Frustrated array of π junctions at offset charge 1/2 on the triangular tube: moment bootstrap

On the infinite triangular tube (three legs, joined by a triangle of rungs at every step), each site has a phase θ and an integer charge n = −i∂/∂θ. A site has 2 leg bonds and 2 rung bonds. With ν = n − 1/2 and θ_ij = θ_i − θ_j,
H = ½ Σ ν_i² + 0.1 Σ_leg cos θ_ij + 0.1 Σ_rung cos θ_ij.
Bound the ground-state energy per site, e.

Bounds and proved ranges are rounded outwards (lower ends down, upper ends up). Gaps come from the rounded bounds.

A first lower bound is an uncertainty relation. Let C + iS = −0.1 Σ_leg exp i(θ − θ_j) − 0.1 Σ_rung exp i(θ − θ_j) around a site, so that C² + S² ≤ 0.16. For A = ν − i(3/4)S, A†A ≥ 0 reads ν² ≥ ¾C − (9/16)S². A site's energy is at least ½ν² − ½C ≥ (9/32)C² − (1/8)C − 0.045, so e ≥ −53/900. Using instead ν² ≥ 1/4 and C ≤ 0.4 gives −0.075.

Trial states give the upper bounds 0.0816 from a mean-field product with ⟨n⟩ = 0.50 and |⟨exp iθ⟩| = 0.58; 0.0799 from a product of clusters of 3 sites; 0.0816, 0.0785, 0.0765 and 0.0759 from matrix-product states of bond dimension 2, 4, 8 and 12.

The bootstrap works with the moments of a large periodic lattice's ground state, which stays a ground state when averaged over the space group, complex conjugation, the global phase and (θ, ν) → (−θ, −ν). Let 1 be a neighbour of site 0 across a leg bond and 2 be a neighbour across a rung bond, with a prime for another such neighbour, and average over the choices. Products are Weyl-ordered. Then
e = ½⟨ν²⟩ + 0.1⟨cos(θ₀ − θ₁)⟩ + 0.1⟨cos(θ₀ − θ₂)⟩.
Minimizing this under constraints that the ground state obeys gives a lower bound. For any operators O, the matrix ⟨O†O′⟩ is positive (positivity), and ⟨[H, O]⟩ = 0 (stationarity). As no O can lower the energy, the matrix G(O, O′) = ½⟨O†[H, O′] + O′†[H, O]⟩ is positive too (stability). For example,
⟨[H, ν₀ exp i(θ₀ − θ₁)]⟩ = 0.05 + 0.05⟨cos(θ₁ − θ₁′)⟩ + 0.1⟨cos(θ₁ − θ₂)⟩ − ⟨ν₀ν₁ cos(θ₀ − θ₁)⟩ + ⟨ν₀² cos(θ₀ − θ₁)⟩ − 0.05⟨cos(2θ₀ − 2θ₁)⟩ − 0.05⟨cos(2θ₀ − θ₁ − θ₁′)⟩ − 0.1⟨cos(2θ₀ − θ₁ − θ₂)⟩ = 0
⟨[H, ν₀ exp i(θ₀ − θ₂)]⟩ = 0.05 + 0.1⟨cos(θ₁ − θ₂)⟩ + 0.05⟨cos(θ₂ − θ₂′)⟩ − ⟨ν₀ν₂ cos(θ₀ − θ₂)⟩ + ⟨ν₀² cos(θ₀ − θ₂)⟩ − 0.05⟨cos(2θ₀ − 2θ₂)⟩ − 0.1⟨cos(2θ₀ − θ₁ − θ₂)⟩ − 0.05⟨cos(2θ₀ − θ₂ − θ₂′)⟩ = 0
G(ν, ν) = −0.1⟨cos(θ₀ − θ₁)⟩ − 0.1⟨cos(θ₀ − θ₂)⟩
G(exp(iθ), exp(iθ)) = 1/2
G(ν exp(iθ), ν exp(iθ)) = 1/8 + (3/2)⟨ν²⟩ − 0.1⟨cos(θ₀ − θ₁)⟩ − 0.1⟨cos(θ₀ − θ₂)⟩
G(exp(iθ), ν exp(iθ)) = 1/4 + ⟨ν²⟩

The first rung is positivity for the operators 1, ν₀, and ν_j and exp ±iθ_0j for the 4 neighbours j of site 0. Later rungs add stationarity and stability, which grow with the moments in use, and these groups of operators (not counting any that the first rung has):
phases (29 operators): exp iθ within five steps
far (58 operators): ν and exp iθ_ij on bonds with an end within two steps
two-step (24 operators): exp iθ_ik for two-step paths ijk that contain site 0
doubles (44 operators): exp 2iθ_ij on bonds at site 0, and exp ±i(θ_ji + θ_jk) for paths ijk that contain site 0
kicks (26 operators): exp iθ_i times 1, ν_i, ν_j or exp iθ_ij on the same bonds
currents (16 operators): ν_i exp ±iθ_ij there
integers: ⟨O†N(N − 1)O′⟩ is positive for phase factors O, as N = n₀ or n₀ + n_j is a whole number
Each dual certificate is checked in interval arithmetic. Its residual is controlled by a priori bounds from ⟨ν²⟩ ≤ 0.66, which holds because e is at most the energy of n = 0.

Each row keeps the earlier constraints. Where there was a choice, the first column shows the gap that each candidate would leave, and the best was taken. Gaps to 0.0759 are relative to the best trial state's gain over the state n = 0, which is 1/8 − 0.0759 = 0.0491.
gap if added | added | moments | largest matrix | e ≥ | gap | seconds (other candidates excluded)
– | first rung | 14 | 14 | −0.0319 | 220% | 0.02
phases 220%, far 214%, two-step 199%, doubles 196%, kicks 182%, currents 183%, integers 103%, stationarity 220%, stability 220% | integers | 72 | 14 | 0.0252 | 103% | 0.03
phases 103%, far 97%, two-step 87%, doubles 78%, kicks 48%, currents 51%, stationarity 103%, stability 103% | kicks | 88 | 26 | 0.0521 | 48% | 0.06
phases 34%, far 48%, two-step 48%, doubles 48%, currents 43%, stationarity 44%, stability 47% | phases | 132 | 50 | 0.0592 | 34% | 0.09
far 34%, two-step 34%, doubles 34%, currents 28%, stationarity 33%, stability 34% | currents | 135 | 50 | 0.0622 | 28% | 0.1
far 28%, two-step 27%, doubles 28%, stationarity 28%, stability 28% | two-step | 278 | 54 | 0.0626 | 27% | 0.2
far 27%, doubles 26%, stationarity 27%, stability 27% | doubles | 423 | 98 | 0.0630 | 26% | 0.4
far 26%, stationarity 26%, stability 26% | stationarity | 423 | 98 | 0.0632 | 26% | 0.4
far 25%, stability 25% | stability | 689 | 98 | 0.0635 | 25% | 1
– | far | 954 | 154 | 0.0637 | 25% | 3
The last rung has 96 stationarity equations. Its gap is 176% without integers, 27% without currents, 26% without two-step, 26% without kicks, 26% without doubles and still 25% without any one of stability, far, stationarity or phases.

Some optimal moments of the first and last rungs follow. They are uncertified, and quantities at an optimum use their unrounded values. Extremizing a moment on the last rung, with the energy held below the best trial state's, proves a range for it. A dash marks a first-rung moment that isn't in e.
moment | first rung | last rung | proved range
⟨ν²⟩ | 0.046 | 0.260 | 0.252 to 0.294
⟨cos(θ₀ − θ₁)⟩ | −0.32 | −0.43 | −0.48 to −0.26
⟨cos(θ₀ − θ₂)⟩ | −0.23 | −0.23 | −0.27 to −0.08
⟨ν₀ν₁⟩ | – | −0.07 | −0.18 to 0.10
⟨cos(2θ₀ − 2θ₁)⟩ | – | 0.004 | −0.06 to 0.09
At the last optimum, G(exp(iθ), ν exp(iθ))² ≤ G(exp(iθ), exp(iθ)) G(ν exp(iθ), ν exp(iθ)) reads 0.510² ≤ 0.500 × 0.582. In all, 0.0637 ≤ e ≤ 0.0759.

With integers, kicks, phases, currents and two-step added, at other Josephson couplings:
factor | e ≥ | trial state's e | ⟨ν²⟩
1/4 | 0.1105 | 0.1141 | 0.249 to 0.263
1/2 | 0.0954 | 0.1023 | 0.249 to 0.280
2 | −0.012 | 0.014 | 0.24 to 0.42
4 | −0.182 | −0.138 | 0.25 to 0.60